Classical spins with off-diagonal, Dzyaloshinskii–Moriya and single-ion terms on the honeycomb lattice, with J₁, Γ₁, D₁ and A

The infinite honeycomb lattice consists of the integer points (x, y) with x − y not divisible by 3, with metric R² = x² + xy + y². Each site has a classical unit vector S in three dimensions, and each pair of class 1 has the energy J₁ S·S′ − Γ₁ n_αn_β(S_αS′_β + S_βS′_α) + D₁ n·(S×S′). For the separation (x, y) from S to S′, n is the shortest integer vector along (x + y, −x, −y), and α, β are the axes on which n is not zero. Each site adds A(S_x + S_y + S_z)².

class | R² | example | pairs per site
1 | 1 | (1,0) to (0,1) | 3/2

Bound the ground-state energy per site, E₀, for (J₁, Γ₁, D₁, A) = (4, −6, 2, 1), (−3, 4, 6, −3), (3, 5, −4, 3) and (4, −4, 5, −3).

Decimal bounds, including those on singular values, are rounded outwards (lower ones down, upper ones up). Gaps come from the printed bounds.

The Luttinger–Tisza method relaxes |S| = 1 on every site to ⟨|S|²⟩ = 1 on average. The energy is then a quadratic form in Fourier modes, so E₀ ≥ min λ(k), where λ is the lowest eigenvalue of Λ = ½ Σ M e^(ik·r), summed over the separations r from one sublattice to another, with M the matrix of a bond S·MS′ (and twice the single-ion matrix at r = 0). Here k·r = ux + vy, and the sublattices are those of (0,1) and (1,0). The nonzero upper entries are
Λ(1x,1x) = Λ(1x,1y) = Λ(1x,1z) = Λ(1y,1y) = Λ(1y,1z) = Λ(1z,1z) = Λ(2x,2x) = Λ(2x,2y) = Λ(2x,2z) = Λ(2y,2y) = Λ(2y,2z) = Λ(2z,2z) = A
Λ(1x,2x) = Λ(1y,2y) = Λ(1z,2z) = (1/2)J₁(e^(i(u−v)) + e^(iv) + e^(−iu))
Λ(1x,2y) = (1/2)Γ₁ e^(−iu) + (1/2)D₁(e^(i(u−v)) − e^(iv))
Λ(1x,2z) = (1/2)Γ₁ e^(iv) + (1/2)D₁(e^(i(u−v)) − e^(−iu))
Λ(1y,2x) = (1/2)Γ₁ e^(−iu) − (1/2)D₁(e^(i(u−v)) − e^(iv))
Λ(1y,2z) = (1/2)Γ₁ e^(i(u−v)) + (1/2)D₁(e^(iv) − e^(−iu))
Λ(1z,2x) = (1/2)Γ₁ e^(iv) − (1/2)D₁(e^(i(u−v)) − e^(−iu))
Λ(1z,2y) = (1/2)Γ₁ e^(i(u−v)) − (1/2)D₁(e^(iv) − e^(−iu))

Symmetric points of the zone, with some exact eigenvalues, are:
k₁ = (0°, 0°): (Γ₁ − 3J₁)/2 (×2), (3J₁ − Γ₁)/2 (×2), (6A − 3J₁ − 2Γ₁)/2, (3J₁ + 2Γ₁ + 6A)/2
k₂ = (120°, 0°): −Γ₁, Γ₁, and four more
k₃ = (120°, 60°): (−J₁ − Γ₁)/2, (J₁ + Γ₁)/2, and four more

For (4, −6, 2, 1), the largest singular value of M is 10 in class 1, and the single-ion term is at least 0, so term by term E₀ ≥ −(3/2)·10 = −15.
In floating point, λ = −9, −6, −8.5247 at the symmetric points. The least found is −9, at k₁. A grid of N steps along each reciprocal period misses at most B(2π/N)²/8, where B sums bounds on Λ's second derivatives in those phases. With B = 68/9, the grids N = 8, 64, 8192 (refined only where needed, in interval arithmetic) each have the least λ = −9, and so prove E₀ ≥ −9.59, −9.0092, −9.0001, in 0.3 s.
Collinear spins with periods (1,1), (−1,2), pointing along [0,−1,1] at (1,0); [0,1,−1] at (0,1), have energies per site, coupling by coupling, of (−6, −3, 0, 0) and E = −9. So −9.0001 ≤ E₀ ≤ −9. Relative to the size of the upper bound, the gaps were 67% (terms) and 0.0011% (Luttinger–Tisza, all from the grid and rounding).

For (−3, 4, 6, −3), the largest singular value of M is at most 10.545 in class 1, and the single-ion term is at least −9, so term by term E₀ ≥ −(3/2)·10.545 − 9 ≥ −24.82.
Here λ = −19/2, −16.3849, −16.4545 at the symmetric points. The least found is −16.4545, at k₃. With B = 86/9, the grids N = 8, 64, 8192 each have the least λ = −16.45446, and so prove E₀ ≥ −17.20, −16.466, −16.4545, in 0.2 s. The eigenvector at (−60°, 60°) would need |S|² = (1.30, 0.70) on the sublattices.
Coplanar spins with periods (1,1), (3,−3), pointing along [−1999,45,45] at (1,0); [−37,−139,−139] at (0,1); [37,139,139] at (2,0); [1999,−45,−45] at (0,2), have energies (0.23042, −2.82410, −8.38457, −5.08650) and E ≤ −16.0647. So −16.4545 ≤ E₀ ≤ −16.0647. The gaps were 55% (terms) and 2.4% (Luttinger–Tisza).

For (3, 5, −4, 3), the largest singular value of M is at most 10.390 in class 1, and the single-ion term is at least 0, so term by term E₀ ≥ −(3/2)·10.390 ≥ −15.59.
Here λ = −2, −5.1177, −6.1523 at the symmetric points. The least found is −6.1523, at k₃. With B = 71/9, the grids N = 8, 64, 8192 each have the least λ = −6.15227, and so prove E₀ ≥ −6.77, −6.1618, −6.1523, in 0.1 s. The eigenvector at (−60°, 60°) would need |S|² = (1.24, 0.76) on the sublattices.
Coplanar spins with periods (1,1), (3,−3), pointing along [−12,31,31] at (1,0); [1889,−464,−464] at (0,1); [−1889,464,464] at (2,0); [12,−31,−31] at (0,2), have energies (0.84883, −4.31881, −4.66397, 2.16152) and E ≤ −5.9724. So −6.1523 ≤ E₀ ≤ −5.9724. The gaps were 161% (terms) and 3.0% (Luttinger–Tisza).

For (4, −4, 5, −3), the largest singular value of M is at most 9.349 in class 1, and the single-ion term is at least −9, so term by term E₀ ≥ −(3/2)·9.349 − 9 ≥ −23.03.
Here λ = −11, −15.0119, −15.1322 at the symmetric points. The least found is −15.1322, at k₃. With B = 82/9, the grids N = 8, 64, 8192 each have the least λ = −15.13217, and so prove E₀ ≥ −15.84, −15.144, −15.1322, in 0.3 s. The eigenvector at (120°, 60°) would need |S|² = (0.63, 1.37) on the sublattices.
Coplanar spins with periods (1,1), (3,−3), pointing along [−355,−1392,−1392] at (1,0); [997,−53,−53] at (0,1); [−997,53,53] at (2,0); [355,1392,1392] at (0,2), have energies (0.2064, −2.8856, −7.0333, −4.8850) and E ≤ −14.5975. So −15.1322 ≤ E₀ ≤ −14.5975. The gaps were 58% (terms) and 3.7% (Luttinger–Tisza).